Choosing N-representability conditions beyond P, Q and G: 7 electrons in 6 orbitals of the radical CC[SiH2][O]

The radical C₂H₇OSi (SMILES CC[SiH2][O], with its heavy atoms numbered from the left). Bond lengths in Å: C2–Si 2.08; Si–H11 1.47. We keep 7 electrons in 6 atom-centred combinations of ROHF/6-31G orbitals of the doublet, and freeze the other 34. They are 1 = sp(Si→H11), 2 = s(H11), 3 = p(O), 4 = sp(C2→Si), 5 = sp(Si→C2), 6 = p′(O).

H = Σ h_pq E_pq + ½ Σ (pq|rs)(E_pq E_rs − δ_qr E_ps), where E_pq = a_p†a_q + b_p†b_q, and a and b annihilate up and down electrons. Our bounds are for this finite model, defined by these rounded integrals, with h_pq = h_qp, (pq|rs) = (qp|rs) = (rs|pq) and all others zero. Repulsion integrals under 3 were replaced by their mean field. All energies are in millihartree.
h11 = −2159, h22 = −1998, h33 = −2917, h44 = −1922, h55 = −2164, h66 = −2945, h12 = −294, h13 = −73, h14 = −37, h15 = −119, h16 = −28, h23 = −1, h25 = −48, h26 = 3, h34 = 3, h35 = −3, h36 = −7, h45 = −271, h46 = 18, h56 = 103
(11|11) = 485, (11|22) = 390, (11|33) = 283, (11|44) = 254, (11|55) = 389, (11|66) = 279, (22|22) = 797, (22|33) = 202, (22|44) = 208, (22|55) = 286, (22|66) = 199, (33|33) = 765, (33|44) = 200, (33|55) = 288, (33|66) = 705, (44|44) = 703, (44|55) = 355, (44|66) = 205, (55|55) = 467, (55|66) = 293, (66|66) = 801
(12|12) = 12, (13|13) = 4, (15|15) = 47, (25|25) = 3, (36|36) = 39, (45|45) = 13, (56|56) = 4
(11|12) = 18, (11|13) = −5, (11|14) = 3, (11|15) = 21, (11|45) = 4, (22|12) = 10, (22|13) = −9, (22|15) = 25, (22|16) = −3, (22|23) = 13, (22|25) = −13, (22|56) = 3, (33|12) = −13, (33|13) = −8, (33|15) = −4, (33|16) = −4, (33|23) = 17, (33|25) = 3, (33|26) = 5, (33|34) = 3, (33|36) = 5, (33|46) = −9, (33|56) = 9, (44|12) = −3, (44|14) = −13, (44|15) = 32, (44|16) = 3, (44|25) = 4, (44|34) = 3, (44|35) = −3, (44|45) = 6, (44|46) = −7, (55|15) = 33, (55|25) = 4, (55|35) = −3, (55|45) = 26, (66|12) = −12, (66|13) = −8, (66|15) = −6, (66|16) = −4, (66|23) = 16, (66|25) = 3, (66|26) = 5, (66|36) = 6, (66|46) = −12, (66|56) = 12
(12|15) = 4, (14|15) = −3, (15|36) = −3, (15|45) = 7

How cheaply can we bound the energy E of the lowest doublet to within 1? The variational 2-RDM (two-electron reduced density matrix) lower bound, or bootstrap, is a semidefinite program. Its unknowns are the one- and two-body moments (expectation values), and it minimizes ⟨H⟩ under conditions that the true state meets. The moments that it finds, the minimizer, need not be those of any state. They can be taken real, and averaged over spin rotations. For an open shell, averaging over rotations makes the program smaller but the bound weaker. We start with the sum rules ⟨N⟩ = 7, ⟨E_pq N⟩ = 7⟨E_pq⟩ and ⟨S²⟩ = ¾, and with ⟨O†O⟩ ≥ 0 for every O that removes two electrons (the P condition), adds two (Q) or moves one (G). At each step we try further conditions, going on to larger ones, up to a limit, if none gains much. We shortlist them by their results, and from that list keep the cheapest that meets the target, or else the cheapest that gains at least nine tenths as much as the best.

For orbital 1, say, α1 = a1†a1, β1 = b1†b1, α1′ = 1 − α1, n1 = E11, m1 = 2 − n1, q1 = n1 − 1, S1 is its spin, and s1 projects on single occupation. A configuration lists the number of electrons in each orbital. The upper bound comes from a trial state, here the lowest doublet eigenvector, at −11094.86. Its main configurations, with their weights rounded down, are 112111 31.4%, 112201 13.2%, 022111 13.1%, 202111 8.5%, 112021 6.5%, 022201 5.2%. Numbers are computed in floating point unless they are called proved. Proved bounds are rounded outwards. Unproved energies and gains can be off by 1 in their last digit, as we round them so that they add up. Working uses the printed numbers, an expectation value given without working uses the unrounded moments, and a 0 may be a small number rounded.

Step 1. P, Q and G give −11102.26, which leaves a gap of 7.40. We show a few of the moments, rounded, in units of 10⁻⁴. We mostly pick ones that differ a lot from the trial state's, or that a test below depends on.
moment | meaning | trial state | minimizer
m3 | holes in p(O) | 473 | 893
q6 | excess electrons in p′(O) | 466 | 895
s6 | p′(O) singly occupied | 9084 | 8687
q5q6 | excess electrons in sp(Si→C2) times excess electrons in p′(O) | −612 | −728
S5·S6 | spin correlation of sp(Si→C2) and p′(O) | −912 | −1102
E13 | an electron from p(O) to sp(Si→H11) | 2166 | 2275
E65 | an electron from sp(Si→C2) to p′(O) | −3092 | −3344
Against the trial state, the minimizer changes the terms of H that move no electrons by −6.6. Among the others, it saves most on moving an electron from sp(Si→C2) to p′(O) (−6.7), then an electron from p(O) to sp(Si→H11) (−2.6).

To find the numbered tests, we scan thousands of simple inequalities at the minimizer, and pick a few that it breaks, favouring short ones with a large estimated gain.

(1) X = α4 + α5 + α6 − 1 takes integer values, so X(X − 1) ≥ 0.
⟨½X(X − 1)⟩ = ⟨1 − α4 − α5 − α6 + α4α5 + α4α6 + α5α6⟩ = 10000 − 5530 − 4239 − 5448 + 196 + 3190 + 1794 = −37, which is impossible. The trial state gives 12. Mixing in 37/49 ≈ 76% of the trial state would repair it, so alone it can close at most that much of the gap.

Erdahl's T1 condition is ⟨O†O + OO†⟩ ≥ 0 for any sum O of products of three annihilators. The three-body terms cancel. T2 is like T1, but for products of a creator followed by two annihilators. Braces limit O to some orbitals. Three sets in braces give the orbitals for each of O's three factors. We can ask that a few orbitals have a positive reduced density matrix, with only the electron numbers and spins that the other orbitals can complete. Its higher moments are new unknowns, shared with any other condition on those orbitals.
A condition's cost is its number of Lagrange multipliers: one for an equation or inequality, and r(r + 1)/2 for each spin block with r rows, which makes 2034 for P, Q and G. Its least eigenvalue is that of its matrix at the current minimizer, in the moments' units, with a row for each distinct product of operators. Its gain is the rise in the bound when we add it and solve again. A density matrix has a row for each allowed state. Higher moments are chosen to make the least eigenvalue as large as possible, even where kept conditions share them.
To search for good orbitals for a type of condition, we estimate the gains of many choices, solve with up to three of the most promising, and list the best. Other candidates may just take the orbitals of a numbered test. In all we solve with 15 conditions, and list 8.
condition | cost | least eigenvalue | gain
(1) alone | 1 | – | 0.38
T1 on {1,2} | 3 | 38 | 0.00
density matrix of {1,2} | 15 | 0.25 | 0.00
(1) for every choice of orbitals | 20 | – | 0.38
T2 on {3}†{4,5}{5,6} | 34 | −18 | 0.03
density matrices of {1,2,3} and {4,5,6} | 208 | −4.9 | 1.31
T1 on {2,4,5,6} | 220 | −49 | 1.06
T2 on {4,5,6}†{4,5}{4,6} | 276 | −61 | 0.56
We keep the density matrices of {1,2,3} and {4,5,6}, and the gap falls to 6.09.

Step 2.
moment | meaning | trial state | minimizer
m3 | holes in p(O) | 473 | 809
q6 | excess electrons in p′(O) | 466 | 813
q5q6 | excess electrons in sp(Si→C2) times excess electrons in p′(O) | −612 | −714
S5·S6 | spin correlation of sp(Si→C2) and p′(O) | −912 | −994
E65 | an electron from sp(Si→C2) to p′(O) | −3092 | −3263

(2) This tests the amplitude for moving an electron from s(H11) to sp(Si→C2) with the T1 operators u = a4a5a6, v = a2a4a5 and w = a2a4a6, writing (u,v) for ⟨u†v + vu†⟩.
(u,u) = ⟨α4α5α6 + α4′α5′α6′⟩ = ⟨1 − α4 − α5 − α6 + α4α5 + α4α6 + α5α6⟩ = 0
(v,v) = ⟨α2α4α5 + α2′α4′α5′⟩ = ⟨1 − α2 − α4 − α5 + α2α4 + α2α5 + α4α5⟩ = 276
(w,w) = ⟨α2α4α6 + α2′α4′α6′⟩ = ⟨1 − α2 − α4 − α6 + α2α4 + α2α6 + α4α6⟩ = 2823
(u,v) = ⟨−a6†a2 + a6†a2α4 + a6†a2α5⟩ = 49
(u,w) = ⟨a5†a2 − a5†a2α4 − a5†a2α6⟩ = −169
(v,w) = ⟨−a6†a5 + a6†a5α2 + a6†a5α4⟩ = 34
For O = 20u − 3v + w, (O,O) = 400(0) + 9(276) + 2823 − 120(49) + 40(−169) − 6(34) = −7537, which is impossible. The trial state gives 2390. So alone it can close at most 7537/9927 ≈ 76% of the gap.

T2′ extends T2 by letting each of its two squares add its own single annihilators, on any of the same orbitals, to O. Doublet or quartet limits O to that spin. Three-positivity is ⟨O†O⟩ ≥ 0 for every O with terms of degree one and three, with the three-body moments as new unknowns.
We solve with 27 conditions, and list 12.
condition | cost | least eigenvalue | gain
(2) alone | 1 | – | 0.28
T1 on {4}{2,5}{2,6} | 34 | −19 | 0.30
T2 on {1,2} | 39 | 54 | 0.00
quartet T2 on {1,2,3} | 45 | 11 | 0.00
T2 on {1,2}†{4,5,6}{4,5,6} | 192 | −12 | 0.03
T1 on {2,4,5,6} | 220 | −31 | 0.51
T2 on {1,2,3,6}†{4,5}{4,5,6} | 606 | −36 | 0.54
T2′ on {1,2,6} | 606 | −13 | 0.02
density matrix of {1,4,5,6} | 846 | −1.1 | 1.83
T1 on {1,2,3,5,6} | 875 | −57 | 1.47
three-positivity on {1,2,6} | 1094 | −9.3 | 0.06
quartet T2 on {1,2,4,5,6} | 1275 | −35 | 0.87
We keep the density matrix of {1,4,5,6}, and the gap falls to 4.26.

Step 3.
moment | meaning | trial state | minimizer
m3 | holes in p(O) | 473 | 784
q6 | excess electrons in p′(O) | 466 | 763
S1·S3 | spin correlation of sp(Si→H11) and p(O) | −163 | −213
E65 | an electron from sp(Si→C2) to p′(O) | −3092 | −3182
E13E61 | electrons from p(O) to sp(Si→H11) and from sp(Si→H11) to p′(O) | 393 | 566

(3) This tests the amplitude for moving an electron from p(O) to p′(O) with the T1 operators u = a1a2a3, v = a1a2a6 and w = a2a3a4.
(u,u) = ⟨α1α2α3 + α1′α2′α3′⟩ = ⟨α3′ + α1α2 − α1α3′ − α2α3′⟩ = 22
(v,v) = ⟨α1α2α6 + α1′α2′α6′⟩ = ⟨1 − α1 − α2 − α6 + α1α2 + α1α6 + α2α6⟩ = 166
(w,w) = ⟨α2α3α4 + α2′α3′α4′⟩ = ⟨α3′ − α2α3′ + α2α4 − α3′α4⟩ = 2927
(u,v) = ⟨−a6†a3 + a6†a3α1 + a6†a3α2⟩ = −58
(u,w) = ⟨a4†a1α2 − a4†a1α3′⟩ = 191
(v,w) = ⟨−a1†a6†a4a3⟩ = 144
For O = 11u + 4v − w, (O,O) = 121(22) + 16(166) + 2927 + 88(−58) − 22(191) − 8(144) = −2213, which is impossible. The trial state gives 686.

We solve with 21 conditions, and list 11.
condition | cost | least eigenvalue | gain
(3) with any coefficients | 6 | −16 | 0.16
T1 on {2}{1,4}{3,6} | 46 | −17 | 0.16
T1 on {1,2,3,6} | 220 | −29 | 0.07
T2 on {1,2,6} | 423 | −3.5 | 0.00
T1 on {1,2,3,5,6} | 875 | −41 | 0.82
three-positivity on {1,2,6} | 1094 | −5.7 | 0.05
quartet T2 on {1,2,3,4,6} | 1275 | −30 | 0.75
T2 on {1,2,3,6}†{1,2}{1,2,4,5} | 1386 | −14 | 0.16
density matrices of {1,2,3,6} and {3,4,5,6} | 1692 | −1.2 | 2.17
all of T1 | 2695 | −50 | 2.40
T2 on {1,2,3}†{1,2,3}{1,2,4,5,6} | 3747 | −41 | 1.02
We keep the density matrices of {1,2,3,6} and {3,4,5,6}, and the gap falls to 2.09.

Step 4. The unit is now 10⁻⁵.
moment | meaning | trial state | minimizer
m3 | holes in p(O) | 4727 | 6167
q6 | excess electrons in p′(O) | 4656 | 6255
E51 | an electron from sp(Si→H11) to sp(Si→C2) | 5144 | 6101
E13E61 | electrons from p(O) to sp(Si→H11) and from sp(Si→H11) to p′(O) | 3934 | 5134
E23E62 | electrons from p(O) to s(H11) and from s(H11) to p′(O) | −1222 | −582
Against the trial state, the minimizer changes the terms of H that move no electrons by −1.48. Among the others, it saves most on moving an electron from sp(Si→H11) to sp(Si→C2) (−1.31), then an electron from sp(Si→C2) to p′(O) (−1.11), then an electron from p(O) to sp(Si→H11) (−0.88).

(4) This tests the amplitude for moving an electron from p(O) to p′(O) with the T1 operators u = a1a2a3, v = a1a2a6 and w = a1a3a4.
(u,u) = ⟨α1α2α3 + α1′α2′α3′⟩ = ⟨α3′ + α1α2 − α1α3′ − α2α3′⟩ = 274
(v,v) = ⟨α1α2α6 + α1′α2′α6′⟩ = ⟨1 − α1 − α2 − α6 + α1α2 + α1α6 + α2α6⟩ = 1502
(w,w) = ⟨α1α3α4 + α1′α3′α4′⟩ = ⟨α3′ − α1α3′ + α1α4 − α3′α4⟩ = 24533
(u,v) = ⟨−a6†a3 + a6†a3α1 + a6†a3α2⟩ = −456
(u,w) = ⟨−a4†a2α1 + a4†a2α3′⟩ = 1696
(v,w) = ⟨a2†a6†a4a3⟩ = 1188
For O = 11u + 4v − w, (O,O) = 121(274) + 16(1502) + 24533 + 88(−456) − 22(1696) − 8(1188) = −5225, which is impossible. The trial state gives 8031.

We solve with 7 conditions, and list 4.
condition | cost | least eigenvalue | gain
T1 on {1}{2,4}{3,6} | 46 | −49 | 0.06
density matrix of {1,2,4,5} | 846 | −6.5 | 0.47
T2 on {1,2,4,5} | 2380 | −189 | 0.09
quartet T2 | 4095 | −296 | 0.96
We keep quartet T2, and the gap falls to 1.13.

Step 5. The unit is now 10⁻⁴.
moment | meaning | trial state | minimizer
m3 | holes in p(O) | 473 | 551
q6 | excess electrons in p′(O) | 466 | 550
S1·S4 | spin correlation of sp(Si→H11) and sp(C2→Si) | −117 | −150
E51 | an electron from sp(Si→H11) to sp(Si→C2) | 514 | 571
E65 | an electron from sp(Si→C2) to p′(O) | −3092 | −3121

We solve with 10 conditions, and list 4.
condition | cost | least eigenvalue | gain
density matrix of {1,2,4,5} | 846 | −0.24 | 0.19
T1 on {1,2,3,4,5} | 875 | −11 | 0.13
three-positivity on {1,2,5} | 1094 | −0.05 | 0.01
T2 on {1,2,4,5} | 2380 | −2.3 | 0.00
The last addition has cut the gain of T2 on {1,2,4,5} from 0.09 to 0.00. We keep the density matrix of {1,2,4,5}, and the gap falls to 0.94.

These five additions cost 7687, and meet the target. Leaving out each addition in turn would lose 0.00, 0.58, 1.24, 0.68 and 0.19. So the density matrices of {1,2,3} and {4,5,6}, the costliest that the target can spare, could now be dropped, which would save 208 and leave a gap of 0.94. For comparison, P, Q and G would leave 2.58 with all of T1 at a cost of 2695, or 0.13 with all of T2′ at a cost of 30201.

For the member of the multiplet with Sz = S, which S₊ annihilates, instead of the average over rotations, P, Q and G alone would cost 5772 and leave an energy gap of 2.84.

For the conditions that we kept, the Lagrange multipliers write H as a constant plus terms with nonnegative expectation values (a sum-of-squares certificate, too long to print). Rounding them and the trial state, checking in exact arithmetic and rounding the result outwards proves −11095.81 ≤ E ≤ −11094.86.
Evaluating the certificate in the trial state shows where the remaining gap is, rounded so as to add up: 0.04 in P, 0.07 in Q, 0.17 in G, 0.06 in the density matrix of {1,4,5,6}, 0.23 in the density matrices of {1,2,3,6} and {3,4,5,6}, 0.32 in quartet T2 and 0.05 in the density matrix of {1,2,4,5}. The other condition has under 0.01.